A random-field ferromagnet on the honeycomb lattice, repeating every 32 sites

The infinite honeycomb lattice consists of the integer points (x, y) with x − y not divisible by 3, with metric R² = x² + xy + y². Spins σ = ±1 have H = −Σ J σσ′ − Σ η σ, with bonds on the pairs at R² = 1. The couplings have periods (4,4) and (−4,8). A cell's sites are a (1,0), b (0,1), c (2,1), d (0,2), e (1,2), f (3,2), g (−1,3), h (1,3), i (2,3), j (4,3), k (−1,4), l (0,4), m (2,4), n (3,4), o (−2,5), p (0,5), q (1,5), r (3,5), s (−2,6), t (−1,6), u (1,6), v (2,6), w (−3,7), x (−1,7), y (0,7), z (2,7), A (−2,8), B (0,8), C (1,8), D (−1,9), F (1,9), G (0,10). Two letters name a bond, which may cross into the next cell. Unless listed, J = 1 and η = 0.

Sample 1: η = −1 on b, d, p; η = 1 on c, f, o; η = −2 on l, y; η = 2 on h, t, z, G; η = −3 on j, k, r, x; η = 3 on a, g, q, w.
Sample 2: η = −1 on o, z; η = 1 on f, x, F; η = −2 on e, g, A, B; η = 2 on a, h, m, r, u, v, w, C; η = −3 on b, i, s, t, G; η = 3 on d, j, y, D.
Sample 3: η = −1 on g, k, w, y, D, G; η = −2 on l; η = 2 on f, j, s, u, x; η = −3 on e, p; η = 3 on r.
Sample 4: η = −1 on i, F; η = 1 on v, A; η = −2 on a, y; η = 2 on e, p, q, t; η = −3 on k; η = 3 on g, u.

Bound each sample's ground-state energy per cell, E₀, over all configurations of the infinite lattice.

Per cell, E = −S + 2W, where S is the sum of the strengths |J| and |η|, and W is that sum over the broken (positive) terms. A path of bonds between opposite fields, written [a…b], must break a bond or an end's field. If such paths are weighted so that those through each term add to at most its strength, their total weight is at most W. Those tried here repeat no letter and have at most 6 terms.

Sample 1 has S = 90. Its shortest candidates have 3 terms ([ab], [dg], [gk], [hl], [jG], [jw], [ko], [pq], [pt], [tx]), and the best weights give W ≥ 9. Breaking ab, dg, gk, hl, jw, jG, ko, tx, p in every cell (a single letter is a field) would pay for these, but gives [aAx] no break. Allowing up to 4, 5 terms (31, 72 candidates) gives 14, 16.
The certificate puts weight 1 on [ab], [gk], [hl], [jG], [jw], [ko], [pq], [tx], [aAx], [ced], [lpt], [quy], [rvz], [gdbr], [jnmq], [yBCz]. So E₀ ≥ −90 + 2·16 = −58.
Setting σ = −1 only on j, k, l, n, p, r, u, v, x, y breaks br, gk, hl, jw, jG, ko, mn, pq, pt, qu, tx, vz, xA, yB, b, d, so W = 16 and E₀ = −58. The shortest paths proved 56% of W.

Sample 2 has S = 104. Its shortest candidates have 3 terms ([BC], [BD], [FG], [aA], [ab], [bd], [br], [de], [dg], [eh], [fG], [fi], [hi], [im], [jG], [oF], [sw], [tx], [vz], [xA], [yB], [zC]), and the best weights give W ≥ 17. Breaking ab, aA, bd, br, de, dg, eh, hi, im, jG, sw, f, x, z, B, F in every cell would pay for these, but gives [ecD] no break. Allowing up to 4, 5 terms (50, 111 candidates) gives 21, 23.
The certificate puts weight 1 on [ab], [aA], [bd], [br], [dg], [de], [fi], [hi], [im], [jG], [sw], [tx], [vz], [yB], [BD], [ecD], [gzC], [soF], [yxA], [CFG], [DfG], [hlko], [tpqu]. So E₀ ≥ −104 + 2·23 = −58.
Setting σ = +1 only on a, d, j, m, n, q, r, u, v, w, y breaks ab, aA, bd, br, de, dg, im, jG, pq, sw, vz, xy, yB, f, h, x, C, D, F, so W = 23 and E₀ = −58. The shortest paths proved 74% of W. A ground state can break terms with spare strength only at zero density, and here these are aw, cA, eh, gk, jn, jw, lp, mn, mq, nr, rv, st, uv, uy, BC, j, m, r, s, t, u, v, w, y.

Sample 3 has S = 75. Its shortest candidates have 3 terms ([fD], [fG], [jG], [jw], [sw], [uy], [xy]), and the best weights give W ≥ 4. Breaking fD, w, y, G in every cell would pay for these, but gives [kos] no break. Allowing up to 4, 5 terms (11, 39 candidates) gives 7, 11.
The certificate puts weight 1 on [fD], [jG], [sw], [uy], [kos], [ptx], [pqu], [ehif], [ecAx], [edbr], [gzvr]. So E₀ ≥ −75 + 2·11 = −53.
Setting σ = −1 only on d, e, g, h, k, l, p breaks bd, ce, gz, hi, ko, pq, pt, w, y, D, G, so W = 11 and E₀ = −53. The shortest paths proved 36% of W.

Sample 4 has S = 73. Its shortest candidates have 3 terms ([aA], [gk], [uy]), and the best weights give W ≥ 3. Breaking aA, gk, uy in every cell would pay for these, but gives [ehi] no break. Allowing up to 4, 5 terms (10, 31 candidates) gives 6, 9.
The certificate puts weight 1 on [aA], [gk], [uy], [imq], [klp], [txy], [abrv], [gzCF], [kost]. So E₀ ≥ −73 + 2·9 = −55.
Setting σ = +1 on the whole cell breaks a, i, k, y, F, so W = 9 and E₀ = −55. The shortest paths proved 33% of W.

All this took 0.2 s, with the cell's paths already listed.